The ground-state spin of Cr₆Mn as a centred octahedron

Sites 1…6 are Cr³⁺ (s = 3/2); site 7 is Mn²⁺ (s = 5/2). H = Σ J Sᵢ·Sⱼ over 18 bonds (model values, cm⁻¹):
J = 6 on 1–2, 1–3, 1–4, 1–5, 2–3, 2–5, 2–6, 3–4, 3–6, 4–5, 4–6, 5–6
J = 4 on 1–7, 2–7, 3–7, 4–7, 5–7, 6–7
Without diagonalizing, which total spin from 1/2 to 23/2 has the least energy E(S)? M is the total Sᶻ.

Bounds are rounded outwards (lower ones down, upper ones up). Differences and the percentage come from the printed bounds.

Lieb–Mattis fails on the loop 1–2–3–1, with its 3 antiferromagnetic bonds. A best collinear state turns 2, 3, 4, 5 down and frustrates 1–7, 2–3, 2–5, 3–4, 4–5, 6–7, for an energy −252 + 2×84 = −84 and |M| = 1/2.

S(A) sums the spins on the sites A, and a ⊗ b → c gives the sizes of two spins and of their sum. In a coupled state Sᵢ acts as gᵢS(A) (projection theorem), with g = 1 at first. Joining A to B adds the energy K times the product S(A)·S(B), where K = Σ J gᵢgⱼ over the bonds between them:
  Align S(1,6) to 3: g = 1/2.
  Align S(2,4) to 3: g = 1/2.
  Align S(3,5) to 3: g = 1/2.
  S(2,4) with S(3,5), 3 ⊗ 3 → 5: product (30 − 12 − 12)/2 = 3, K = 4×6×(1/2)×(1/2) = 6, energy 18; g scales by 1/2 and 1/2.
  S(1,6) with S(2,3,4,5), 3 ⊗ 5 → 2: product (6 − 12 − 30)/2 = −18, K = 8×6×(1/4)×(1/2) = 6, energy −108; g scales by (12 − 18)/6 = −1 and 2.
  S(1…6) with S₇, 2 ⊗ 5/2 → 1/2: product (0.75 − 6 − 8.75)/2 = −7, K = 2×4×(−1/2) + 4×4×(1/2) = 4, energy −28.
So min E ≤ 18 − 108 − 28 = −118, with S = 1/2. DMRG finds nothing lower, which leaves E(1/2) ≤ −118. Any sector with a lower bound above that is out.

Split H − 24M into solvable pieces and their symmetry images, whose minima add up to a lower bound. M′ is a piece's own M:
  S(1,2,3)² − 3M′ is least at spin 1/2: 0.75 − 3×(1/2) = −0.75 [8 images]
  0.5 S(1,2,3,7)² − 3M′ is least at spin 2: 0.5×6 − 3×2 = −3 [8 images]
Bonds in several pieces get their full J: 2×2 + 2×1 = 6 on 1–2; 4×1 = 4 on 1–7 (and bonds equivalent by symmetry). The pieces' fields total 8×3 = 24 on every site. Subtract the squares' s(s+1) terms, 170. The sum is −8×0.75 − 8×3 − 170 = −200, so at M = S, E(S) ≥ −200 + 24S. That reaches −118 at S ≈ 3.42, and excludes S ≥ 7/2.

A moment bound minimizes ⟨H⟩ requiring only ⟨O†O⟩ ≥ 0 for spin polynomials O of a given degree (at degree 3, scalars and vectors on connected sites), and that S² acts as S(S+1) in the moments used. Optimality adds two facts about a sector's lowest state: ⟨[H, Sᵢ·Sⱼ×Sₖ]⟩ = 0, and ⟨[O, [H, O]]⟩ ≥ 0 for O = Σ c Sᵢ·Sⱼ. Certified bounds on E(S) (costs are for S = 1/2), with a dash where one wasn't run:
S | multiplets | degree 1 (3 moments, <0.1 s) ≥ | degree 2 (20, <0.1 s) ≥ | + optimality (20, <0.1 s) ≥ | + degree 3 (98, 1 s) ≥ | trial ≤
1/2 | 240 | −146.63 | −118.01 | −118.01 | −118.01 | −118.00
3/2 | 426 | −143.96 | −116.01 | −116.01 | −116.01 | −115.99
5/2 | 524 | −135.01 | −108.01 | – | – | –
The spins not listed are already excluded.

Degree 1 removes none; degree 2 removes S = 3/2 and 5/2. E(1/2) is enclosed to 0.01 cm⁻¹ (0.0085% of 118). So the ground state has S = 1/2, as the collinear state suggests. The lowest level of another spin lies between −116.01 + 118 = 1.99 and −115.99 + 118.01 = 2.02 cm⁻¹ higher.

Uncertified, symmetrized ⟨Sᵢ·Sⱼ⟩ at S = 1/2 in the last relaxation (trial state in brackets), for one bond of each symmetry class: −1.25 (−1.25) on 1–2, −1.17 (−1.17) on 1–7.